A sum of squares for the cluster model in a field on a graph of six sites and eleven bonds

Each site has a spin ½ with Pauli matrices X, Y, Z, and a string is a product of these. Enclose the lowest eigenvalue E₀ of
  (a) H = −3X₁Z₂Z₃Z₄ − 2Z₁X₂Z₃Z₄Z₅ − 2Z₁Z₂X₃Z₅Z₆ − 2Z₁Z₂X₄Z₅Z₆ − 2Z₂Z₃Z₄X₅Z₆ − 3Z₃Z₄Z₅X₆ − 3Y₁ − 2Y₂ − 3Y₃ − 3Y₄ − 2Y₅ − 3Y₆
  (b) H = −2X₁Z₂Z₃Z₄ − 3Z₁X₂Z₃Z₄Z₅ − 3Z₁Z₂X₃Z₅Z₆ − 3Z₁Z₂X₄Z₅Z₆ − 3Z₂Z₃Z₄X₅Z₆ − 2Z₃Z₄Z₅X₆ − 2Y₁ − Y₂ − 2Y₃ − 2Y₄ − Y₅ − 2Y₆

Bounds are rounded outwards (lower ones down, upper ones up). Unless stated otherwise, percentages come from the rounded numbers as printed.

(a) Giving each term its own lowest eigenvalue, E₀ ≥ −30. The aim is to write the energy as a constant plus squares A†A, whose means cannot be negative. H is unchanged by the site permutations (3 4) and (1 6)(2 5). Average the ground state over the group that these generate, and write ≃ between operators that then have equal means. Then H ≃ −6X₁Z₂Z₃Z₄ − 4Z₁X₂Z₃Z₄Z₅ − 4Z₁Z₂X₃Z₅Z₆ − 6Y₁ − 4Y₂ − 6Y₃. In A†A, two strings with real coefficients leave a cross term only if they commute, and a relative factor i reverses that. Take
  A₁ = 2Z₁X₂Z₃Z₄X₅ + 3Z₁Z₂X₃Z₅X₆ − 4Z₁Z₂X₃X₅Z₆
    A₁² = 29 − 16Y₂Y₃Z₄Z₆ − 24Y₅Y₆ ≃ 29 − 16Z₁Y₃Z₄Y₅ − 24Y₁Y₂
  A₂ = 12 − 2X₁Z₂Z₃Z₄ − 2Z₁X₂Z₃Z₄Z₅ − 3Z₁Z₂X₃Z₅Z₆ − 6Y₁ − 3Y₂ − 2iX₃Z₄Z₅X₆
    A₂†A₂ = 210 − 48X₁Z₂Z₃Z₄ − 48Z₁X₂Z₃Z₄Z₅ − 72Z₁Z₂X₃Z₅Z₆ − 144Y₁ − 72Y₂ + 8Y₁Y₂Z₅ + 12Y₁Y₃Z₄Z₅Z₆ − 8X₁Z₂Y₃Z₅X₆ + 12Y₂Y₃Z₄Z₆ − 8Z₁X₂Y₃X₆ − 12Z₁Z₂Z₄Y₆ + 36Y₁Y₂ ≃ 210 − 48X₁Z₂Z₃Z₄ − 48Z₁X₂Z₃Z₄Z₅ − 72Z₁Z₂X₃Z₅Z₆ − 144Y₁ − 72Y₂ + 8Y₁Y₂Z₅ + 12Z₁Z₂Y₃Z₄Y₆ − 8X₁Z₂Y₃Z₅X₆ + 12Z₁Y₃Z₄Y₅ − 8Z₁X₂Y₃X₆ − 12Z₁Z₂Z₃Y₆ + 36Y₁Y₂
  A₃ = X₁X₂Z₃Z₄ + Z₁Z₂Z₃Z₄ + X₁X₂Z₃Z₄Z₅ + Z₁Z₂Z₃Z₄Z₅
    A₃² = 4 − 4Y₁Y₂ + 4Z₅ − 4Y₁Y₂Z₅ ≃ 4 − 4Y₁Y₂ + 4Z₂ − 4Y₁Y₂Z₅
  A₄ = 3Z₃Z₄Z₅X₆ + 2iZ₃Z₄X₅X₆ − Z₃Z₄X₆ − 2Z₂Y₅Y₆
    A₄†A₄ = 18 − 12Y₅ − 6Z₅ − 12Z₂Z₃Z₄X₅Z₆ ≃ 18 − 12Y₂ − 6Z₂ − 12Z₁X₂Z₃Z₄Z₅
  A₅ = 6 − Z₁Z₂X₄Z₅Z₆ − Z₂Z₃Z₄X₅Z₆ − Z₃Z₄Z₅X₆ − 6Y₄ + 3iX₁Z₂Z₃X₄
    A₅†A₅ = 84 − 12Z₁Z₂X₄Z₅Z₆ − 12Z₂Z₃Z₄X₅Z₆ − 12Z₃Z₄Z₅X₆ − 72Y₄ + 2Z₁Z₃Y₄Y₅ + 2Z₁Z₂Z₃Y₄Y₆ + 6Y₁Z₃Z₅Z₆ + 2Z₂Y₅Y₆ + 6X₁Y₄X₅Z₆ + 6X₁Z₂Y₄Z₅X₆ − 36X₁Z₂Z₃Z₄ ≃ 84 − 12Z₁Z₂X₃Z₅Z₆ − 12Z₁X₂Z₃Z₄Z₅ − 48X₁Z₂Z₃Z₄ − 72Y₃ + 2Z₁Y₃Z₄Y₅ + 2Z₁Z₂Y₃Z₄Y₆ + 6Z₁Z₂Z₃Y₆ + 2Y₁Y₂Z₅ + 6Z₁X₂Y₃X₆ + 6X₁Z₂Y₃Z₅X₆
Let W = A₁² + A₂†A₂ + 3A₃² + 2A₄†A₄ + 2A₅†A₅, and compare it with the energy term by term:
operator | coefficient in W | in 24H
X₁Z₂Z₃Z₄ | −48 + 2·(−48) = −144 | −144
Z₁X₂Z₃Z₄Z₅ | −48 + 2·(−12) + 2·(−12) = −96 | −96
Z₁Z₂X₃Z₅Z₆ | −72 + 2·(−12) = −96 | −96
Y₁ | −144 | −144
Y₂ | −72 + 2·(−12) = −96 | −96
Y₃ | 2·(−72) = −144 | −144
Z₁Y₃Z₄Y₅ | −16 + 12 + 2·2 = 0 | 0
Y₁Y₂ | −24 + 36 + 3·(−4) = 0 | 0
Y₁Y₂Z₅ | 8 + 3·(−4) + 2·2 = 0 | 0
Z₁Z₂Y₃Z₄Y₆ | 12 + 2·2 = 16 | 0
X₁Z₂Y₃Z₅X₆ | −8 + 2·6 = 4 | 0
Z₁X₂Y₃X₆ | −8 + 2·6 = 4 | 0
Z₁Z₂Z₃Y₆ | −12 + 2·6 = 0 | 0
Z₂ | 3·4 + 2·(−6) = 0 | 0
1 | 29 + 210 + 3·4 + 2·18 + 2·84 = 455 | 0
So 24H ≃ W − 455 − 16Z₁Z₂Y₃Z₄Y₆ − 4X₁Z₂Y₃Z₅X₆ − 4Z₁X₂Y₃X₆. As ⟨W⟩ ≥ 0 and no string's mean exceeds 1 in size, E₀ ≥ (−455 − 16 − 4 − 4)/24 = −479/24 ≥ −19.9584.

For an upper bound, start from the state with Y₁ = Y₂ = Y₃ = Y₄ = Y₅ = Y₆ = 1. With c = cos θ and s = sin θ, U = exp(iθG/2) has U†PU = cP + i·sPG if P anticommutes with G. Apply U in turn for
  G = Z₃X₄Z₅X₆, c₁ = 24/25, s₁ = −7/25
  G = Z₁Z₂Z₃Z₄, c₂ = 24/25, s₂ = 7/25
Only products of the fixed strings have nonzero means in the starting state, so ⟨X₁Z₂Z₃Z₄⟩ = s₂ = 7/25, ⟨Z₁X₂Z₃Z₄Z₅⟩ = ⟨Z₁Z₂X₃Z₅Z₆⟩ = ⟨Z₁Z₂X₄Z₅Z₆⟩ = ⟨Z₂Z₃Z₄X₅Z₆⟩ = 0, ⟨Z₃Z₄Z₅X₆⟩ = −s₁ = 7/25, ⟨Y₁⟩ = ⟨Y₂⟩ = c₂ = 24/25, ⟨Y₃⟩ = ⟨Y₄⟩ = c₁c₂ = 576/625, ⟨Y₅⟩ = ⟨Y₆⟩ = c₁ = 24/25. This gives ⟨H⟩ = −3·(7/25) − 3·(7/25) − 3·(24/25) − 2·(24/25) − 3·(576/625) − 3·(576/625) − 2·(24/25) − 3·(24/25) = −16.8096.

Hence −19.9584 ≤ E₀ ≤ −16.8096, a gap of 19% of the trial energy's depth below the spectrum's mean (at 0). Numerically (uncertified) E₀ ≈ −17.8473, so the lower bound has 67% of the slack. Of the unrounded lower bound's slack in the ground state, in shares rounded to add up, the squares in turn hold 9%, 30%, 1%, 10%, 13%, and the leftover terms 37%.

(b) Term by term, E₀ ≥ −26. Average as before. Then H ≃ −4X₁Z₂Z₃Z₄ − 6Z₁X₂Z₃Z₄Z₅ − 6Z₁Z₂X₃Z₅Z₆ − 4Y₁ − 2Y₂ − 4Y₃. Take
  A₁ = 3Z₁X₂Z₃Z₄X₅ − Z₁X₂Z₃X₄Z₅ + Z₁Z₂X₃Z₅X₆ − 3Z₁Z₂X₃X₅Z₆
    A₁² = 20 − 6Y₄Y₅ − 18Y₂Y₃Z₄Z₆ − 2Y₂Y₃X₄X₆ − 6Y₅Y₆ ≃ 20 − 6Y₂Y₃ − 18Z₁Y₃Z₄Y₅ − 2X₁Y₃X₄Y₅ − 6Y₁Y₂
  A₂ = 8 − 2Z₁Z₂X₃Z₅Z₆ − 3Z₂Z₃Z₄X₅Z₆ − 2Z₃Z₄Z₅X₆ − 2Y₃ − Y₅ − 2Y₆
    A₂² = 90 − 32Z₁Z₂X₃Z₅Z₆ − 48Z₂Z₃Z₄X₅Z₆ − 32Z₃Z₄Z₅X₆ − 32Y₃ − 16Y₅ − 32Y₆ + 12Z₁Y₃Z₄Y₅ + 8Z₁Z₂Y₃Z₄Y₆ + 12Z₂Y₅Y₆ + 4Y₃Y₅ + 8Y₃Y₆ + 4Y₅Y₆ ≃ 90 − 32Z₁Z₂X₃Z₅Z₆ − 48Z₁X₂Z₃Z₄Z₅ − 32X₁Z₂Z₃Z₄ − 32Y₃ − 16Y₂ − 32Y₁ + 12Z₁Y₃Z₄Y₅ + 8Z₁Z₂Y₃Z₄Y₆ + 12Y₁Y₂Z₅ + 4Y₂Y₃ + 8Y₁Y₃ + 4Y₁Y₂
  A₃ = X₁Z₂Z₃Z₄ − Z₁Z₂X₃Z₅Z₆
    A₃² = 2 − 2Y₁Y₃Z₄Z₅Z₆ ≃ 2 − 2Z₁Z₂Y₃Z₄Y₆
  A₄ = Y₃ − 2Y₆ + 2iZ₁Z₂X₄Z₅X₆
    A₄†A₄ = 9 − 4Y₃Y₆ − 8Z₁Z₂X₄Z₅Z₆ ≃ 9 − 4Y₁Y₃ − 8Z₁Z₂X₃Z₅Z₆
Let W = 2A₁² + 3A₂² + 12A₃² + 6A₄†A₄:
operator | in W | in 24H
X₁Z₂Z₃Z₄ | 3·(−32) = −96 | −96
Z₁X₂Z₃Z₄Z₅ | 3·(−48) = −144 | −144
Z₁Z₂X₃Z₅Z₆ | 3·(−32) + 6·(−8) = −144 | −144
Y₁ | 3·(−32) = −96 | −96
Y₂ | 3·(−16) = −48 | −48
Y₃ | 3·(−32) = −96 | −96
Y₂Y₃ | 2·(−6) + 3·4 = 0 | 0
Z₁Y₃Z₄Y₅ | 2·(−18) + 3·12 = 0 | 0
X₁Y₃X₄Y₅ | 2·(−2) = −4 | 0
Y₁Y₂ | 2·(−6) + 3·4 = 0 | 0
Z₁Z₂Y₃Z₄Y₆ | 3·8 + 12·(−2) = 0 | 0
Y₁Y₂Z₅ | 3·12 = 36 | 0
Y₁Y₃ | 3·8 + 6·(−4) = 0 | 0
1 | 2·20 + 3·90 + 12·2 + 6·9 = 388 | 0
So 24H ≃ W − 388 + 4X₁Y₃X₄Y₅ − 36Y₁Y₂Z₅. Thus E₀ ≥ (−388 − 4 − 36)/24 = −107/6 ≥ −17.8334.

For an upper bound, start from the state with X₁Z₂Z₃Z₄ = Z₁X₂Z₃Z₄Z₅ = Z₃Z₄Z₅X₆ = Z₂Z₃Z₄X₅Z₆ = Z₁Z₂X₃Z₅Z₆ = Z₁Z₂X₄Z₅Z₆ = 1. Apply U in turn for
  G = Z₁Z₂X₄Z₅X₆, c₁ = 40/41, s₁ = 9/41
  G = X₁X₂Z₃Z₄Z₅, c₂ = 40/41, s₂ = 9/41
Then ⟨X₁Z₂Z₃Z₄⟩ = ⟨Z₁X₂Z₃Z₄Z₅⟩ = c₂ = 40/41, ⟨Z₁Z₂X₃Z₅Z₆⟩ = ⟨Z₁Z₂X₄Z₅Z₆⟩ = c₁c₂ = 1600/1681, ⟨Z₂Z₃Z₄X₅Z₆⟩ = ⟨Z₃Z₄Z₅X₆⟩ = c₁ = 40/41, ⟨Y₁⟩ = s₂ = 9/41, ⟨Y₂⟩ = ⟨Y₃⟩ = ⟨Y₄⟩ = ⟨Y₅⟩ = 0, ⟨Y₆⟩ = s₁ = 9/41. This gives ⟨H⟩ = −2·(40/41) − 3·(40/41) − 3·(1600/1681) − 3·(1600/1681) − 3·(40/41) − 2·(40/41) − 2·(9/41) − 2·(9/41) ≤ −16.3450.

Hence −17.8334 ≤ E₀ ≤ −16.3450, a gap of 9.1% of the trial energy's depth below the spectrum's mean (at 0). Numerically E₀ ≈ −16.8015, so the lower bound has 69% of the slack. The squares hold 17%, 34%, 4%, 28%, and the leftover terms 17%.